A one-dimensional cluster A₂BC with contact forces

The real line holds two bosons A of mass 5, one particle B of mass 2 and one particle C of mass 5. H = Σpᵢ²/2mᵢ + Σgᵢⱼδ(xᵢ − xⱼ) over six pairs (ħ = 1), where g(AA) = 1, g(AB) = −1, g(AC) = −4 and g(BC) = 1. Is A₂BC stable, and where is the bottom E of its spectrum?

Decimal bounds are rounded outwards (lower ones down, upper ones up). Percentages come from the printed bounds.

A pair of reduced mass μ has the cusp exp(−κ|x|), with κ = −μg: κ(AA) = −1 × 5/2 = −5/2, κ(AB) = 1 × 10/7 = 10/7, κ(AC) = 4 × 5/2 = 10 and κ(BC) = −1 × 10/7 = −10/7. So AB is bound at −½ × 10/7 × 1 = −5/7 and AC is bound at −½ × 10 × 4 = −20.

Hall–Post: the internal kinetic energy is the sum of the pairs' relative ones with weights (mᵢ + mⱼ)/17, and each weight divides that pair's energy. Dropping the AA and BC repulsion leaves E ≥ −2 × (5/7)/(7/17) − 2 × 20/(10/17) = −3502/49 ≥ −71.4694.

Barta: E is at least the least Hψ/ψ of any positive ψ. The product ψ of the six cusps cancels every δ, and decays in each gap at the rate a = Σκ of the pairs spanning it. With vᵢ = −∂ᵢ ln ψ/mᵢ, the six orderings up to reflection have
ordering | a | v | Hψ/ψ = −Σ½mv² | probability, rounded to sum to 1
AABC | 125/14, 160/7, 130/7 | −25/14, −39/14, 15/7, 26/7 | −3125/392 − 7605/392 − 225/49 − 1690/49 = −13025/196 | 0.0122
AACB | 125/14, 160/7, 10/7 | −25/14, −39/14, 30/7, 5/7 | −3125/392 − 7605/392 − 2250/49 − 25/49 = −14465/196 | 0.1584
ABAC | 125/14, 15/2, 130/7 | −25/14, 5/7, −31/14, 26/7 | −3125/392 − 25/49 − 4805/392 − 1690/49 = −10825/196 | 0.0371
ABCA | 125/14, 15/2, 125/14 | −25/14, 5/7, −2/7, 25/14 | −3125/392 − 25/49 − 10/49 − 3125/392 = −3265/196 | 0.0773
ACAB | 125/14, 15/2, 10/7 | −25/14, 2/7, 17/14, 5/7 | −3125/392 − 10/49 − 1445/392 − 25/49 = −2425/196 | 0.4829
BAAC | 10/7, 15/2, 130/7 | −5/7, −17/14, −31/14, 26/7 | −25/49 − 1445/392 − 4805/392 − 1690/49 = −9985/196 | 0.2321
The least value, in AACB, proves E ≥ −14465/196 ≥ −73.8011. The probabilities go as 1/Πa, and averaging with their unrounded values gives E ≤ −33.6406.

The v need not be a gradient. Squaring ∂ᵢ + mᵢvᵢ proves E ≥ −max Σ½mv² whenever the separation speeds of two neighbours, before and after their exchange, add up to at least −2g: −2 for AA, 2 for AB, 8 for AC and −2 for BC. The optimum rounds to this, with v reversed and negated in mirror images.
ordering | v | Σ½mv²
AABC | −1.26, −2.26, 2.05, 2.71 | 39.30075
AACB | −1.15, −2.15, 3.11, 0.45 | 39.24525
ABAC | −1.67, 0.6, −1.71, 3.14 | 39.2915
ABCA | −2.75, 0.66, −0.34, 2.81 | 39.3711
ACAB | −2.91, −0.15, 2.59, 1.18 | 39.38915
BAAC | −0.71, −0.98, −1.98, 3.26 | 39.2751
In ACAB, for instance, AC has 2.76 + 5.24 = 8 with CAAB, CA has 2.74 + 5.26 = 8 with AACB and AB has −1.41 + 3.41 = 2 with ACBA. Hence E ≥ −39.38915.

For an upper bound, let the rate in a gap depend freely on the two groups that it separates: a = 11 for A–ABC, 1.8 for B–A₂C, 17.9 for C–A₂B, 20 for A₂–BC and 10.6 for AB–AC.
ordering | probability | v | Σ½mv² | contacts Σga
AABC | 0.0216 | −2.2, −1.8, 1.05, 3.58 | 53.34 | 11 − 20 + 17.9 = 8.9
AACB | 0.2153 | −2.2, −1.8, 3.64, 0.9 | 54.13 | 11 − 80 + 1.8 = −67.2
ABAC | 0.0408 | −2.2, 0.2, −1.46, 3.58 | 49.51 | −11 − 10.6 − 71.6 = −93.2
ABCA | 0.0665 | −2.2, 0.2, −0.08, 2.2 | 24.26 | −11 + 10.6 − 44 = −44.4
ACAB | 0.4062 | −2.2, 0.08, 1.76, 0.9 | 20.67 | −44 − 42.4 − 1.8 = −88.2
BAAC | 0.2496 | −0.9, −1.76, −1.46, 3.58 | 45.92 | −1.8 + 10.6 − 71.6 = −62.8
The unrounded entries give E ≤ −36.2296, and sums of 3, 8 and 24 such functions, with identical particles told apart and then symmetrized, give −36.4771, −36.9708 and −37.1486 (1.5 s).

Against E ≤ −37.1486, relative gaps are 92% for Hall–Post, 99% for Barta and 5.8% for the unrounded v, whose bound is −39.3084 (20 ms). Dropping the AA repulsion lowers that to −43.801. Dropping the BC repulsion lowers that to −41.044.

The same bound on the fragments gives thresholds of at least −38.4753 for B + A₂C, −145/7 for AB + AC, at least −20.0242 for A + ABC, at least −1.5048 for C + A₂B and 0 for A₂ + BC. The upper bound is not below the value for B + A₂C, so stability is left open.